Two strictly correlated electrons in a dot of 12 squares

In the continuous plane, the density ρ is constant on unit squares, listed with their lowest corners: A (1,0) 0.05, B (2,0) 0.1, C (1,1) 0.25, D (3,1) 0.1, E (0,2) 0.1, F (1,2) 0.35, G (2,2) 0.35, H (3,2) 0.15, J (0,3) 0.05, K (1,3) 0.2, L (2,3) 0.2, M (3,3) 0.1. Pairs at distance d repel with w = 1/√(d² + 1). V is the least mean repulsion of any plan, a joint distribution of the 2 positions with density ρ.

Bounds on V are rounded outwards (lower ones down, upper ones up), and the constant κ is rounded up. Gaps come from the printed numbers.

With ∫rρ = (4.2, 4.9) and ∫r²ρ ≈ 24.13, the mean d² of a pair is at most about 2(24.13 − 41.65/2) = 6.61, which would need a fixed centre of mass. As w is falling and convex in d², V ≥ 0.362.

A plan on cell centres becomes a continuous one, with the same distances, when all particles slide together across their cells. This one gives V ≤ 0.433:
probability | cells | d² | repulsion, rounded
0.05 | AG | 5 | 0.408
0.1 | BK | 10 | 0.302
0.05 | CG | 2 | 0.577
0.2 | CL | 5 | 0.408
0.1 | DF | 5 | 0.408
0.1 | EG | 4 | 0.447
0.15 | FH | 4 | 0.447
0.1 | FM | 5 | 0.408
0.05 | GJ | 5 | 0.408
0.1 | GK | 2 | 0.577

For a lower bound, take any plan and round each coordinate up or down at random, independently and without bias, to a mesh of spacing h. That adds a variance of h²/6 on average, so if w″ ≤ κ the repulsion rises by at most κh²/6 for each pair and axis, or κh²/3 in all. Here w″ peaks at d² = 1.5, and κ = 0.203 suffices. Whatever the plan, each cell's weight goes equally to its corners, giving node occupations m. So for any potential u on the nodes, the rounded plan costs at least the mesh bound, Σmu + min(repulsion − Σu), minimized over all their configurations. For h = 1, with an optimal u rounded:
y = 0, x = 1, 2, 3: m = 0.0125, 0.0375, 0.025; u = 0, 0.015, 0
y = 1, x = 1, 2, 3, 4: m = 0.075, 0.1, 0.05, 0.025; u = 0.107, 0.146, 0.107, 0.032
y = 2, x = 0, 1, 2, 3, 4: m = 0.025, 0.175, 0.2375, 0.15, 0.0625; u = 0.075, 0.182, 0.277, 0.202, 0.095
y = 3, x = 0, 1, 2, 3, 4: m = 0.0375, 0.175, 0.275, 0.2, 0.0625; u = 0.09, 0.196, 0.291, 0.216, 0.11
y = 4, x = 0, 1, 2, 3, 4: m = 0.0125, 0.0625, 0.1, 0.075, 0.025; u = 0.047, 0.121, 0.16, 0.121, 0.047
Rounded down, Σmu is 0.3672 and the minimum is 0.0093, with particles at (2, 2) and (0, 4).

Finer meshes, with upper bounds from sliding plans across cells of side h (the best of which stands for V in gap/V), give
h | nodes | mesh bound | κh²/3, rounded up | V ≥ | V ≤ | gap/V | time
1 | 22 | 0.376 | 0.068 | 0.308 | 0.433 | 31% | 0.01 s
1/2 | 68 | 0.3939 | 0.0170 | 0.3769 | 0.4066 | 7.4% | 0.01 s
1/3 | 138 | 0.3964 | 0.0076 | 0.3888 | 0.4027 | 3.5% | 0.03 s
1/4 | 232 | 0.3975 | 0.0043 | 0.3932 | 0.4009 | 1.9% | 0.06 s
1/6 | 492 | 0.3982 | 0.0019 | 0.3963 | 0.3998 | 0.88% | 0.2 s
1/8 | 848 | 0.39849 | 0.00106 | 0.39743 | 0.39939 | 0.49% | 0.9 s

Averages over the finest plan (uncertified):
one electron in | its partner's position | distance
A, around (1.5, 0.5) | (2.2, 2.9) | 2.5
B, around (2.5, 0.5) | (1.9, 3.0) | 2.6
C, around (1.5, 1.5) | (2.4, 3.4) | 2.3
D, around (3.5, 1.5) | (1.5, 2.9) | 2.5
E, around (0.5, 2.5) | (2.7, 2.6) | 2.2
F, around (1.5, 2.5) | (3.4, 2.4) | 2.3
G, around (2.5, 2.5) | (1.1, 2.4) | 2.2
H, around (3.5, 2.5) | (1.3, 2.6) | 2.3
J, around (0.5, 3.5) | (2.4, 2.3) | 2.3
K, around (1.5, 3.5) | (2.5, 1.6) | 2.3
L, around (2.5, 3.5) | (1.6, 1.5) | 2.3
M, around (3.5, 3.5) | (1.6, 2.2) | 2.3